Certified bond orders and charges of a C₁₀H₁₀ hydrocarbon with one triangle in the extended Hubbard model

The molecule is C₁₀H₁₀, with the SMILES C=CC=CC=C1C(=C)C1=C. Its 10 carbons, numbered in that order, have one π orbital each, and the 10 bonds are 1–2–…–8, 9–10, 6–9 and 7–9. The Hamiltonian is H = −t Σ hᵢⱼ + U Σ nᵢ↑nᵢ↓ + V Σ (nᵢ − 1)(nⱼ − 1), where hᵢⱼ = Σσ (c†ᵢσ cⱼσ + h.c.) hops along a bond. Here t = 1, U = 4 and V = 1.5 on the bonds, so energies are in units of t.

Consider the lowest state of this finite lattice model with 10 π electrons and total spin S = Sᶻ = 0, or the equal mixture if there are several. We bound its expectation values of 12 local operators X, such as h₁₂, n₈, n₁↑n₁↓ and S₁·S₂. A bond's order is ⟨hᵢⱼ⟩/2.

Bounds are rounded outwards (lower ones down, upper ones up, after a tiny safety margin that can shift even round values). Ratios and percentages come from the printed numbers.

The Hückel levels are −2.446, −1.725, −1.080, −0.618, −0.320, 0.268, 0.886, 1.517, 1.618 and 1.900, so 10 free electrons close a shell below a gap of 0.588. Atom by atom, the frontier orbitals are (0.47, 0.15, −0.42, −0.29, 0.33, 0.39, −0.10, −0.32, −0.10, −0.32) at −0.320 and (0.41, −0.11, −0.38, 0.21, 0.32, −0.30, −0.12, 0.45, −0.12, 0.45) at 0.268. A Lanczos vector of spin 0 over 63,504 determinants shows that the lowest singlet has ⟨H⟩ ≤ −7.2344, against −6.0917 for the best determinant found, a correlation energy of 1.1427. So that singlet's ⟨X⟩ lies between the least and greatest values over all moments that obey its ceiling on ⟨H⟩, make ⟨A†B⟩ a positive semidefinite matrix, and have ⟨A†Z⟩ = 0 for Z = Σnᵢ − 10 and the total Sᶻ and S⁺. They are also invariant under spin rotations and the symmetry (7↔9, 8↔10). A and B run over 1, cᵢσ, nᵢ, nᵢ↑nᵢ↓, cᵢ↑cᵢ↓ and the spins Sᵢ and the families below, together with adjoints, spin-rotated images and i ↔ j.

level | added | moments | ⟨H⟩ ≥ | room under the ceiling | room/correlation energy | seconds for all X
1 | nᵢ↓cᵢ↑ on the 10 atoms | 322 | −9.6372 | 2.4028 | 210% | 2.0
2 | c†ᵢσ cⱼσ′ and cᵢσ cⱼσ′ on the 10 bonds | 672 | −7.7590 | 0.5246 | 46% | 9.9
3 | Sᶻᵢcⱼ↑ + S⁻ᵢcⱼ↓ on the 10 bonds; nᵢcⱼ↑ on the 10 bonds; c†ⱼ↓cᵢ↑cᵢ↓ on the 10 bonds | 1969 | −7.4936 | 0.2592 | 23% | 100
4 | stationarity conditions, ⟨[H, A†B]⟩ = 0, true of any eigenstate, for A and B of the form cᵢ↑ or nᵢ↓cᵢ↑ | 2040 | −7.4774 | 0.2430 | 21% | 110

Each end of each interval on ⟨X⟩ has its own verified certificate.

X | free electrons | level 1 | level 2 | level 3 | level 4 | symmetry-averaged trial state
h₁₂ | 1.713 | [−1.17, 2.01] | [0.34, 1.98] | [0.683, 1.903] | [0.856, 1.693] | 1.533
h₂₃ | 1.003 | [−1.20, 2.01] | [−0.03, 1.79] | [0.206, 1.551] | [0.326, 1.424] | 0.785
h₃₄ | 1.484 | [−1.20, 2.01] | [0.28, 1.91] | [0.617, 1.789] | [0.723, 1.666] | 1.394
h₄₅ | 1.109 | [−1.21, 2.01] | [0.09, 1.81] | [0.325, 1.591] | [0.406, 1.499] | 0.862
h₇₉ | 0.756 | [−1.15, 1.98] | [−0.17, 1.53] | [0.050, 1.245] | [0.209, 1.113] | 0.595
h₁₂ − h₇₉ | 0.957 | [−2.32, 2.95] | [−0.62, 1.85] | [−0.135, 1.597] | [0.113, 1.361] | 0.938
n₆ | 0.919 | [0.07, 1.90] | [0.47, 1.44] | [0.648, 1.282] | [0.790, 1.139] | 0.981
n₈ | 1.087 | [0.39, 1.68] | [0.74, 1.32] | [0.836, 1.217] | [0.934, 1.118] | 1.016
n₁↑n₁↓ | 0.254 | [−0.01, 0.97] | [−0.01, 0.48] | [0.002, 0.338] | [0.046, 0.218] | 0.115
n₅↑n₅↓ | 0.267 | [−0.01, 0.94] | [−0.01, 0.56] | [0.020, 0.404] | [0.066, 0.306] | 0.158
S₁·S₂ | −0.275 | [−0.76, 0.76] | [−0.69, 0.05] | [−0.635, −0.132] | [−0.548, −0.169] | −0.474
S₇·S₉ | −0.054 | [−0.73, 0.73] | [−0.48, 0.23] | [−0.341, 0.123] | [−0.300, 0.109] | −0.067

Level 4 proves that bond 1–2 has a higher order than 7–9 and that the interaction lowers ⟨n₁↑n₁↓⟩. No level proves that the interaction lowers ⟨S₁·S₂⟩, that atom 8 has a negative π charge or that atom 6 has a positive π charge, as in the trial state. Subtracting level 4's intervals of h₁₂ and h₇₉ would give [−0.257, 1.484], 1.40 times as wide as bounding the difference itself. Stationarity narrows the intervals by 12% for S₇·S₉ up to 52% for n₈.

A worse trial state raises the ceiling. At level 3 the interval for h₇₉ then grows like this:

ceiling raised by | room | interval | width/√room
0 | 0.2592 | [0.050, 1.245] | 2.3
0.3 | 0.5592 | [−0.215, 1.515] | 2.3
0.8 | 1.0592 | [−0.526, 1.777] | 2.2
4 | 4.2592 | [−1.696, 2.001] | 1.8

From the first row to the third, the width goes as the room to the power 0.47, near the ½ expected if the least energy at fixed ⟨X⟩ is quadratic in ⟨X⟩.